Rydberg blockade on a 9-site patch of the honeycomb lattice, at detuning Δ = 1.5

9 atoms sit on a triangular grid of spacing 1 (dots are empty):
 1   .   .   .
   2   3   .
 4   .   5   6
   7   8   .
 9   .   .   .
A radius of 1.9 blockades 21 pairs: 1–2, 1–3, 1–4, 2–3, 2–4, 2–5, 2–7, 3–4, 3–5, 3–6, 3–8, 4–7, 4–8, 4–9, 5–6, 5–7, 5–8, 6–8, 7–8, 7–9, 8–9. No such pair may be doubly excited. In units of half the Rabi frequency, H = −Σ σˣᵢ − Δk on the allowed configurations, where k counts excited atoms and Δ = 1.5. Bound the lowest energy E₀.

Bounds, including those on Hψ/ψ, ⟨k⟩ and the cliques' levels, are rounded outwards (lower ones down, upper ones up). Widths come from the printed bounds.

Keeping the blockade only inside the cliques {1,2,4}, {3,5,6,8}, {7,9} enlarges the space, which can only lower the energy. Each clique is then a superatom whose drive grows as √size, with lowest level −(1.5 + √(2.25 + 4×4))/2 > −2.887, −(1.5 + √(2.25 + 4×3))/2 > −2.638 and −(1.5 + √(2.25 + 4×2))/2 > −2.351, so E₀ ≥ −2.887 − 2.638 − 2.351 = −7.876.

Off-diagonal elements are ≤ 0, so E₀ ≥ min Hψ/ψ for any ψ > 0 (Barta). The N(k) configurations with k excitations leave at most F(k) atoms free to be excited. Take ψ = 0.88ᵏ. Then Hψ/ψ (last column) is lowest for an excited set that leaves the most free:
k | N | such a set | its free atoms | F | −k/0.88 − 1.5k − 0.88F ≥
0 | 1 | {} | {1…9} | 9 | −7.92
1 | 9 | {1} | {5…9} | 5 | −7.04
2 | 15 | {1,6} | {7,9} | 2 | −7.04
3 | 4 | {1,5,9} | {} | 0 | −7.91
So this ψ gives E₀ ≥ −7.92. From above, ψ = 1.1ᵏ weights the rows by N×1.21ᵏ ≈ 1, 10.9, 22.0, 7.09. The unrounded weights give ⟨k⟩ ≥ 1.858, so E₀ ≤ −(1.5 + 2/1.1)⟨k⟩ ≤ −6.16.

Now let ψ be any function of k. Barta gives E₀ ≥ −7.32 if every ratio r(k) = ψ(k+1)/ψ(k) has F(k)r(k) ≤ 7.32 − 1.5k − k/r(k−1). Rounding each down:
  r(0) = 7.32/9 → 0.813
  r(1) = (7.32 − 1.5 − 1/0.813)/5 → 0.917
  r(2) = (7.32 − 3 − 2/0.917)/2 → 1.069
and finally 7.32 − 4.5 − 3/1.069 ≈ 0.014 ≥ 0. This is a tridiagonal eigenproblem with squared off-diagonals (k+1)F(k) = 9, 10, 6. Rayleigh's upper bound replaces F(k) by its mean (k+1)N(k+1)/N(k), giving 9, 2²×15/9 ≈ 6.67, 3²×4/15 ≈ 2.40.

Or each excited atom brings its own factor:
atoms | neighbours | factor | true occupation ≈
1, 6, 9 | 1: {2,3,4} | 1.2 | 0.57
2, 5, 7 | 2: {1,3,4,5,7} | 0.91 | 0.13
3, 4, 8 | 3: {1,2,4,5,6,8} | 0.32 | 0.01
Of the 29 configurations, none is worse than the first of these three:
  none excited, all free: −3×1.2 − 3×0.91 − 3×0.32 ≥ −7.290
  {1,6,7} excited, none free: −4.5 − 2/1.2 − 1/0.91 ≥ −7.266
  {4,5} excited, none free: −3 − 1/0.32 − 1/0.91 ≥ −7.224
So E₀ ≥ −7.290, against −7.92 with one factor.

Barta's and Rayleigh's bounds, each optimized separately, with parameters counted after symmetry and widths relative to the 2.2407 that driving provably gains below −4.5:
  ψ(k), from the two tridiagonal eigenvalues (3 parameters): [−7.3140, −6.3043], 45%
  a factor per excited atom (3 parameters): [−7.2690, −6.7168], 25%
  × a function of k (5 parameters): [−6.9081, −6.7241], 8.2%
  × a factor per free atom (7 parameters): [−6.7910, −6.7395], 2.3%
  × pair factors at distance 2 in the blockade graph (8 parameters): [−6.7794, −6.7401], 1.8%
  eigenvector (all 29 configurations): [−6.7408, −6.7407]

Eigenvectors also give E₀ ≥ −6.2228 at Δ = 1.25 and −7.2917 at 1.75. By concavity in Δ, the ground state's ⟨k⟩ lies between 4(6.7407 − 6.2228) = 2.0716 and 4(7.2917 − 6.7407) = 2.204. So a measurement finds one of the 4 maximum independent sets with probability ≥ ⟨k⟩ − 2 ≥ 0.0716 (numerically 0.37).